Uncertainty principles compared for a Coulomb-plus-linear potential in three dimensions

(a) A particle in three dimensions has H = −∇² + V with V = r/2 − 6/r (ħ²/2m = 1). E₀ is its lowest energy with angular momentum ℓ = 1. Find which inequalities for the kinetic energy T bound E₀, and how well.
(b) As in (a), with V = r/2 − 10/r.

Bounds are rounded outwards (lower ones down, upper ones up). Gaps and percentages come from the rounded numbers as printed.

(a) Writing ψ = rYf(r), with Y a spherical harmonic, makes f a radial function in 5 dimensions, with ∇²f = f″ + 4f′/r and weight r⁴.

The radial field r^q has divergence (q + 4)r^(q − 1), so Cauchy–Schwarz gives 4T⟨r^(2q)⟩ ≥ (q + 4)²⟨r^(q − 1)⟩². The power means ⟨r^k⟩^(1/k) grow with k.

Hardy, q = −1. T ≥ (9/4)⟨1/r²⟩, so H ≥ U = r/2 − 6/r + 9/(4r²), and
  r²(U + 11/3) = r³/2 + 11r²/3 − 6r + 9/4 = (r − 2/3)²(r/2 + 7/3) + 2(r − 7/9)² + 1/324 ≥ 0
gives E₀ ≥ −11/3 > −3.66667.

Coulomb, q = 0. With s = 1/⟨1/r⟩, T ≥ 4/s², while ⟨r⟩ ≥ s and ⟨1/r⟩ = 1/s. So ⟨H⟩ ≥ F = s/2 − 6/s + 4/s², and
  s²(F + 13/8) = s³/2 + 13s²/8 − 6s + 4 = (s − 6/5)²(s/2 + 13/5) + (9/40)(s − 16/15)² ≥ 0
gives E₀ ≥ −13/8 = −1.625.

Heisenberg, q = 1. With s = √⟨r²⟩, T ≥ 25/(4s²). But ⟨r⟩ ≤ s and ⟨1/r⟩ ≥ 1/s point the wrong way for r/2 and −6/r, so the minimum of s/2 − 6/s + 25/(4s²), about −0.5170, is not shown to be a bound. Numerically it lies above E₀.

Sharing T. A share α holds off the attraction, as αT − 6⟨1/r⟩ ≥ −9/(4α) by q = 0, and the rest uses q = 1/2, with s = ⟨r⟩ and T ≥ 81/(16s²). The best share is near 0.88. For α = 7/8 the rest is at least F = s/2 + 81/(128s²), and
  s²(F − 81/80) = s³/2 − 81s²/80 + 81/128 = (s − 27/20)²(s/2 + 27/80) + 567/32000 ≥ 0
gives E₀ ≥ −18/7 + 81/80 = −873/560 > −1.55893.

Upper bound. The mean energy of any trial state is at least E₀. The state f = e^(−ar) has ⟨rⁿ⁺¹⟩/⟨rⁿ⟩ = (n + 5)/(2a), and kinetic energy a². So ⟨H⟩ = a² + 5/(4a) − 3a, which has a minimum near a = 1.71, and a = 5/3 gives E₀ ≤ 25/9 + 3/4 − 5 = −53/36 < −1.47222.

A more flexible state does better. Take f = (1 + 4r/5)φ with φ = e^(−21r/10), so that f′/φ = −42r/25 − 13/10. Averaging over the normalized φ², ⟨rⁿ⁺¹⟩/⟨rⁿ⟩ = 5(n + 5)/21, so ⟨1/r⟩ = 21/20, ⟨r⟩ = 25/21, ⟨r²⟩ = 250/147 and ⟨r³⟩ = 1250/441. Then
  norm = ⟨16r²/25 + 8r/5 + 1⟩ = 160/147 + 40/21 + 1 = 587/147
  kinetic = ⟨1764r²/625 + 546r/125 + 169/100⟩ = 24/5 + 26/5 + 169/100 = 1169/100
  potential = ⟨8r³/25 + 4r²/5 − 167r/50 − 48/5 − 6/r⟩ = 400/441 + 200/147 − 167/42 − 48/5 − 63/10 = −38827/2205
and E₀ ≤ (1169/100 − 38827/2205)/(587/147) < −1.48217.

So −1.55893 ≤ E₀ ≤ −1.48217, a gap of 2.6% of the kinetic energy (2.92). Numerically (uncertified) E₀ ≈ −1.482677. On the same scale the lower bounds −3.66667, −1.62500 and −1.55893 miss it by 75%, 4.9% and 2.6%, and the upper bounds −1.47222 and −1.48217 by 0.36% and 0.017%.

(b) Hardy, q = −1. T ≥ (9/4)⟨1/r²⟩, so H ≥ U = r/2 − 10/r + 9/(4r²), and
  r²(U + 109/10) = r³/2 + 109r²/10 − 10r + 9/4 = (r − 2/5)²(r/2 + 9/10) + (52/5)(r − 9/20)² ≥ 0
gives E₀ ≥ −109/10 = −10.9.

Coulomb, q = 0. With s = 1/⟨1/r⟩, T ≥ 4/s², while ⟨r⟩ ≥ s and ⟨1/r⟩ = 1/s. So ⟨H⟩ ≥ F = s/2 − 10/s + 4/s², and
  s²(F + 47/8) = s³/2 + 47s²/8 − 10s + 4 = (s − 2/3)²(s/2 + 7/15) + (243/40)(s − 64/81)² ≥ 0
gives E₀ ≥ −47/8 = −5.875.

Heisenberg, q = 1. With s = √⟨r²⟩, T ≥ 25/(4s²). But ⟨r⟩ ≤ s and ⟨1/r⟩ ≥ 1/s point the wrong way for r/2 and −10/r, so the minimum of s/2 − 10/s + 25/(4s²), about −3.396, is not shown to be a bound. Numerically it lies above E₀.

Sharing T. A share α holds off the attraction, as αT − 10⟨1/r⟩ ≥ −25/(4α) by q = 0, and the rest uses q = 1/2, with s = ⟨r⟩ and T ≥ 81/(16s²). The best share is near 0.97. For α = 24/25 the rest is at least F = s/2 + 81/(400s²), and
  s²(F − 2/3) = s³/2 − 2s²/3 + 81/400 = (1/2)s(s − 1)² + (1/3)(s − 3/4)² + 3/200 ≥ 0
gives E₀ ≥ −625/96 + 2/3 = −187/32 > −5.8438.

Upper bound. The state f = e^(−ar) has ⟨rⁿ⁺¹⟩/⟨rⁿ⟩ = (n + 5)/(2a), and kinetic energy a². So ⟨H⟩ = a² + 5/(4a) − 5a, which has a minimum near a = 2.59, and a = 13/5 gives E₀ ≤ 169/25 + 25/52 − 13 = −7487/1300 < −5.7592.

So −5.8438 ≤ E₀ ≤ −5.7592, a gap of 1.3% of the kinetic energy (6.72). Numerically (uncertified) E₀ ≈ −5.76092. On the same scale the lower bounds −10.9000, −5.8750 and −5.8438 miss it by 76%, 1.7% and 1.2%, and the upper by 0.026%.